Frustration among twelve commuting Pauli strings on five qubits

Each site has a spin ½ with Pauli matrices X, Y, Z, and a string is a product of these. Using the relations among its commuting terms, find the lowest eigenvalue E₀ of
  (a) H = Y₁Y₂ − X₄Y₅ − 2Z₁Z₂X₃ − X₁X₂X₃ − 2Y₁Y₃Y₅ + Y₂Y₃X₄ − Y₂Y₃Y₅ + X₃Z₄Z₅ − X₁Z₂Z₃X₄ + Z₁X₂Z₃X₄ − 2Z₁X₂Z₃Y₅ − Y₂Z₃Z₄X₅
  (b) H = −Y₁Y₂ + Z₄Z₅ − X₁Z₂Z₃ + Y₁X₃Z₄ − Y₁X₃Z₅ − Y₂X₃Z₄ − Y₂X₃Z₅ − Z₃X₄X₅ + Z₁Z₂Y₃Z₄ + Z₁X₂X₄X₅ − Y₂Y₃X₄Y₅ − Y₂Y₃Y₄X₅
  (c) H = −3Y₁Y₂ − X₄Z₅ + 2X₁X₂Z₃ + Y₁X₃X₄ − 2Y₂X₃Z₅ − 2Z₃Z₄X₅ − 3Z₁X₂Y₃X₄ + X₁X₂Z₄X₅ − Z₁Z₂Z₄X₅ − Y₁Y₃Y₄X₅ + 2Y₁Y₃Z₄Y₅ − Y₂Y₃Z₄Y₅

(a) Give each string the sign that H favours: g₁ = −Y₁Y₂, g₂ = X₄Y₅, g₃ = Z₁Z₂X₃, g₄ = X₁X₂X₃, g₅ = Y₁Y₃Y₅, g₆ = −Y₂Y₃X₄, g₇ = Y₂Y₃Y₅, g₈ = −X₃Z₄Z₅, g₉ = X₁Z₂Z₃X₄, g₁₀ = −Z₁X₂Z₃X₄, g₁₁ = Z₁X₂Z₃Y₅, g₁₂ = Y₂Z₃Z₄X₅. With the projectors uₖ = (1 − gₖ)/2,
  H = −15 + 2u₁ + 2u₂ + 4u₃ + 2u₄ + 4u₅ + 2u₆ + 2u₇ + 2u₈ + 2u₉ + 2u₁₀ + 4u₁₁ + 2u₁₂.

Where a product is −1, at least one factor is −1. Among the frustrated products are
  g₂g₁₀g₁₁ = (−Z₁X₂Z₃Y₅)(Z₁X₂Z₃Y₅) = −1, so u₂ + u₁₀ + u₁₁ ≥ 1
  g₄g₅g₁₁ = (−Z₁X₂Z₃Y₅)(Z₁X₂Z₃Y₅) = −1, so u₄ + u₅ + u₁₁ ≥ 1
  g₇g₈g₁₂ = (−Y₂Z₃Z₄X₅)(Y₂Z₃Z₄X₅) = −1, so u₇ + u₈ + u₁₂ ≥ 1
With weights 2, 2 and 2 they add up to 2u₂ + 2u₄ + 2u₅ + 2u₇ + 2u₈ + 2u₁₀ + 4u₁₁ + 2u₁₂ ≥ 6. No coefficient exceeds H's, so E₀ ≥ −15 + 6 = −9.

The strings g₁, g₂, g₃, g₅ and g₈ are independent, so some state has g₁ = g₂ = g₃ = g₅ = g₈ = 1. In it
  g₄ = g₁g₃ = 1
  g₆ = g₁g₂g₅ = 1
  g₇ = −g₁g₅ = −1
  g₉ = g₂g₃g₅ = 1
  g₁₀ = g₁g₂g₃g₅ = 1
  g₁₁ = −g₁g₃g₅ = −1
  g₁₂ = g₁g₅g₈ = 1
It pays for g₇ and g₁₁, and has energy −15 + 2 + 4 = −9. The bounds meet, so E₀ = −9.

(b) Let g₁ = Y₁Y₂, g₂ = −Z₄Z₅, g₃ = X₁Z₂Z₃, g₄ = −Y₁X₃Z₄, g₅ = Y₁X₃Z₅, g₆ = Y₂X₃Z₄, g₇ = Y₂X₃Z₅, g₈ = Z₃X₄X₅, g₉ = −Z₁Z₂Y₃Z₄, g₁₀ = −Z₁X₂X₄X₅, g₁₁ = Y₂Y₃X₄Y₅, g₁₂ = Y₂Y₃Y₄X₅. Then
  H = −12 + 2u₁ + 2u₂ + 2u₃ + 2u₄ + 2u₅ + 2u₆ + 2u₇ + 2u₈ + 2u₉ + 2u₁₀ + 2u₁₁ + 2u₁₂.

Among the frustrated products are
  g₁g₄g₆ = (−Y₂X₃Z₄)(Y₂X₃Z₄) = −1, so u₁ + u₄ + u₆ ≥ 1
  g₂g₆g₇ = (−Y₂X₃Z₅)(Y₂X₃Z₅) = −1, so u₂ + u₆ + u₇ ≥ 1
  g₂g₁₁g₁₂ = (−Y₂Y₃Y₄X₅)(Y₂Y₃Y₄X₅) = −1, so u₂ + u₁₁ + u₁₂ ≥ 1
  g₃g₄g₉ = (Z₁Z₂Y₃Z₄)(−Z₁Z₂Y₃Z₄) = −1, so u₃ + u₄ + u₉ ≥ 1
  g₉g₁₀g₁₂ = (−Y₂Y₃Y₄X₅)(Y₂Y₃Y₄X₅) = −1, so u₉ + u₁₀ + u₁₂ ≥ 1
  g₃g₅g₁₀g₁₁ = (−Z₁Z₂Y₃Z₅)(−Z₁X₂X₄X₅)(Y₂Y₃X₄Y₅) = (−Y₂Y₃X₄Y₅)(Y₂Y₃X₄Y₅) = −1, so u₃ + u₅ + u₁₀ + u₁₁ ≥ 1
With weights 1, 1, 1, 1, 1 and 1 they add up to u₁ + 2u₂ + 2u₃ + 2u₄ + u₅ + 2u₆ + u₇ + 2u₉ + 2u₁₀ + 2u₁₁ + 2u₁₂ ≥ 6, so E₀ ≥ −12 + 6 = −6.

The strings g₁, g₂, g₃, g₄ and g₈ are independent, so some state has g₁ = g₂ = g₄ = g₈ = 1, g₃ = −1. In it
  g₅ = g₂g₄ = 1
  g₆ = −g₁g₄ = −1
  g₇ = g₁g₂g₄ = 1
  g₉ = −g₃g₄ = 1
  g₁₀ = −g₁g₃g₈ = 1
  g₁₁ = g₁g₂g₄g₈ = 1
  g₁₂ = −g₁g₄g₈ = −1
It pays for g₃, g₆ and g₁₂, and has energy −12 + 2 + 2 + 2 = −6. The bounds meet, so E₀ = −6.

(c) Let g₁ = Y₁Y₂, g₂ = X₄Z₅, g₃ = −X₁X₂Z₃, g₄ = −Y₁X₃X₄, g₅ = Y₂X₃Z₅, g₆ = Z₃Z₄X₅, g₇ = Z₁X₂Y₃X₄, g₈ = −X₁X₂Z₄X₅, g₉ = Z₁Z₂Z₄X₅, g₁₀ = Y₁Y₃Y₄X₅, g₁₁ = −Y₁Y₃Z₄Y₅, g₁₂ = Y₂Y₃Z₄Y₅. Then
  H = −20 + 6u₁ + 2u₂ + 4u₃ + 2u₄ + 4u₅ + 4u₆ + 6u₇ + 2u₈ + 2u₉ + 2u₁₀ + 4u₁₁ + 2u₁₂.

Among the frustrated products are
  g₁g₁₁g₁₂ = (−Y₂Y₃Z₄Y₅)(Y₂Y₃Z₄Y₅) = −1, so u₁ + u₁₁ + u₁₂ ≥ 1
  g₃g₄g₇ = (−Z₁X₂Y₃X₄)(Z₁X₂Y₃X₄) = −1, so u₃ + u₄ + u₇ ≥ 1
  g₇g₈g₁₀ = (−Y₁Y₃Y₄X₅)(Y₁Y₃Y₄X₅) = −1, so u₇ + u₈ + u₁₀ ≥ 1
  g₁g₅g₆g₁₁ = (Y₁X₃Z₅)(Z₃Z₄X₅)(−Y₁Y₃Z₄Y₅) = (Y₁Y₃Z₄Y₅)(−Y₁Y₃Z₄Y₅) = −1, so u₁ + u₅ + u₆ + u₁₁ ≥ 1
With weights 2, 2, 2 and 2 they add up to 4u₁ + 2u₃ + 2u₄ + 2u₅ + 2u₆ + 4u₇ + 2u₈ + 2u₁₀ + 4u₁₁ + 2u₁₂ ≥ 8, so E₀ ≥ −20 + 8 = −12.

The strings g₁, g₂, g₃, g₄ and g₆ are independent, so some state has g₁ = g₂ = g₃ = g₆ = 1, g₄ = −1. In it
  g₅ = −g₁g₂g₄ = 1
  g₇ = −g₃g₄ = 1
  g₈ = g₃g₆ = 1
  g₉ = g₁g₃g₆ = 1
  g₁₀ = g₄g₆ = −1
  g₁₁ = g₂g₄g₆ = −1
  g₁₂ = −g₁g₂g₄g₆ = 1
It pays for g₄, g₁₀ and g₁₁, and has energy −20 + 2 + 2 + 4 = −12. The bounds meet, so E₀ = −12.